Density-matrix conditions for an open chain of 7 sites in the attractive Hubbard model

The seven sites have one orbital each, and the six bonds are 1–2–…–7. The Hamiltonian is H = −t Σ hᵢⱼ + U Σ nᵢ↑nᵢ↓, where hᵢⱼ = Σσ (c†ᵢσ cⱼσ + h.c.) hops along a bond. Here t = 1 and U = −6, so energies are in units of t.

We bound E₀, the lowest energy of this finite lattice model with six electrons and any spin, by minimizing ⟨H⟩ under conditions that every two-electron density matrix obeys. The dual solutions are verified in interval arithmetic.

Bounds are rounded outwards (lower ones down, upper ones up). Gaps, gains and their percentages come from the printed numbers.

The one-electron levels are ±1.848, ±1.414, ±0.765 and 0, so six free electrons close a shell below a gap of 0.765. The best determinant found gives E₀ ≤ −19.953 and a Lanczos vector of spin 0 over 1225 determinants gives E₀ ≤ −20.625, a correlation energy of 0.672.

Averaged over spin rotations and the symmetry (1↔7, 2↔6, 3↔5), the one- and two-electron density matrices have 353 distinct entries, which fix ⟨H⟩ and are tied by ⟨Σnᵢ⟩ = 6 and ⟨c†c(Σnᵢ − 6)⟩ = 0. Condition D asks for ⟨A†A⟩ ≥ 0 for every combination A of products cc, which gives blocks of 28 singlet and 21 triplet pairs. Alone, it lets all 15 electron pairs take the ground state of two electrons with the one-body terms divided by 5. That energy is at least −6.0505 for a singlet and −0.6524 for a triplet, so E₀ ≥ 15×(−6.0505) = −90.7575.

Q does the same for c†c†, and G for c†c less a constant, with 49 charge and 49 spin operators. T1 and T2 ask for ⟨A†A + AA†⟩ ≥ 0 with A made of ccc or of c†cc, in which three-electron terms cancel; T2 has 343 spin-½ and 147 spin-3/2 operators. Symmetry splits the blocks further.

conditions | largest block | seconds | E₀ ≥ | gap/correlation energy
DQ | 16 | 0.2 | −90.654 | 10421%
DG | 25 | 0.3 | −20.858 | 35%
DQG | 25 | 0.3 | −20.840 | 32%
DQG + T1 | 56 | 0.7 | −20.752 | 19%
DQG + T2 terms within a bond | 25 | 0.3 | −20.836 | 31%
DQG + T2 terms on any two sites | 67 | 0.6 | −20.676 | 7.6%
DQG + T1 + T2 | 172 | 7.1 | −20.640 | 2.2%

The optima found violate the missing conditions by these lowest eigenvalues, for A with a unit vector of coefficients over distinct products of spin orbitals.

optimum | Q (singlet, triplet) | G (charge, spin) | T1 (spin ½, 3/2) | T2 (spin ½, 3/2)
D | −0.69, −0.65 | −3.2, −3.8 | −1.3, −1.3 | −3.8, −3.8
DQ | imposed | −2.0, −2.0 | −0.48, −0.48 | −2.0, −2.0
DG | −0.053, ≥ 0 | imposed | −0.10, −0.031 | −0.12, −0.072
DQG | imposed | imposed | −0.081, −0.035 | −0.087, −0.060
DQG + T1 | imposed | imposed | imposed | −0.042, −0.027

A most violated T2 operator at the DQG optimum has 1%, 78% and 21% of its weight on one, two and three sites. Of the 0.200 that T1 and T2 gain together, T1 alone brings 44% and T2 within bonds 2%. Taking one block out of DQG lowers its unrounded bound by 69.579 for G's spin block, 0.064 for G's charge block, 0.038 for D's singlets, 0.017 for Q's singlets and 0.005 for D's triplets, and by under 0.001 for Q's triplets. Some of the uncertified optimal moments compare with the symmetry-averaged trial state's as follows.

moment | DQ | DQG | all five | trial state
⟨n₁⟩ | 0.889 | 0.612 | 0.609 | 0.600
⟨n₂⟩ | 0.833 | 1.114 | 1.193 | 1.218
⟨n₃⟩ | 0.845 | 0.738 | 0.586 | 0.554
⟨n₄⟩ | 0.866 | 1.071 | 1.223 | 1.257
⟨n₁↑n₁↓⟩ | 2.215 | 0.271 | 0.267 | 0.262
⟨n₂↑n₂↓⟩ | 2.069 | 0.499 | 0.537 | 0.550
⟨n₃↑n₃↓⟩ | 2.100 | 0.314 | 0.238 | 0.222
⟨n₄↑n₄↓⟩ | 2.152 | 0.479 | 0.552 | 0.569
⟨h₁₂⟩ | 0.195 | 0.883 | 0.938 | 0.954
⟨h₂₃⟩ | 0.184 | 0.778 | 0.678 | 0.658
⟨h₃₄⟩ | 0.192 | 0.812 | 0.795 | 0.790
⟨S₁·S₂⟩ | −0.010 | −0.045 | −0.051 | −0.052
⟨S₂·S₃⟩ | −0.010 | −0.035 | −0.034 | −0.033
⟨S₃·S₄⟩ | −0.010 | −0.036 | −0.041 | −0.042
natural occupation 2 | 0.985 | 1.583 | 1.582 | 1.592
natural occupation 3 | 0.962 | 1.317 | 1.448 | 1.481
natural occupation 4 | 0.869 | 0.500 | 0.437 | 0.409
natural occupation 5 | 0.784 | 0.370 | 0.365 | 0.355

As U varies, the first three rungs give these lower bounds.

U | best determinant | trial spin | E₀ ≤ | DQ | DG | DQG | last gap/correlation energy
−4 | −14.841 | 0 | −15.583 | −60.848 | −15.769 | −15.748 | 22%
1 | −6.749 | 0 | −6.879 | −7.149 | −6.904 | −6.896 | 13%
2 | −5.456 | 0 | −5.956 | −6.649 | −6.065 | −6.031 | 15%
4 | −3.660 | 0 | −4.705 | −6.110 | −5.104 | −5.001 | 28%
8 | −2.435 | 0 | −3.518 | −5.670 | −4.416 | −4.214 | 64%
16 | −1.995 | 0 | −2.728 | −5.390 | −4.050 | −3.790 | 145%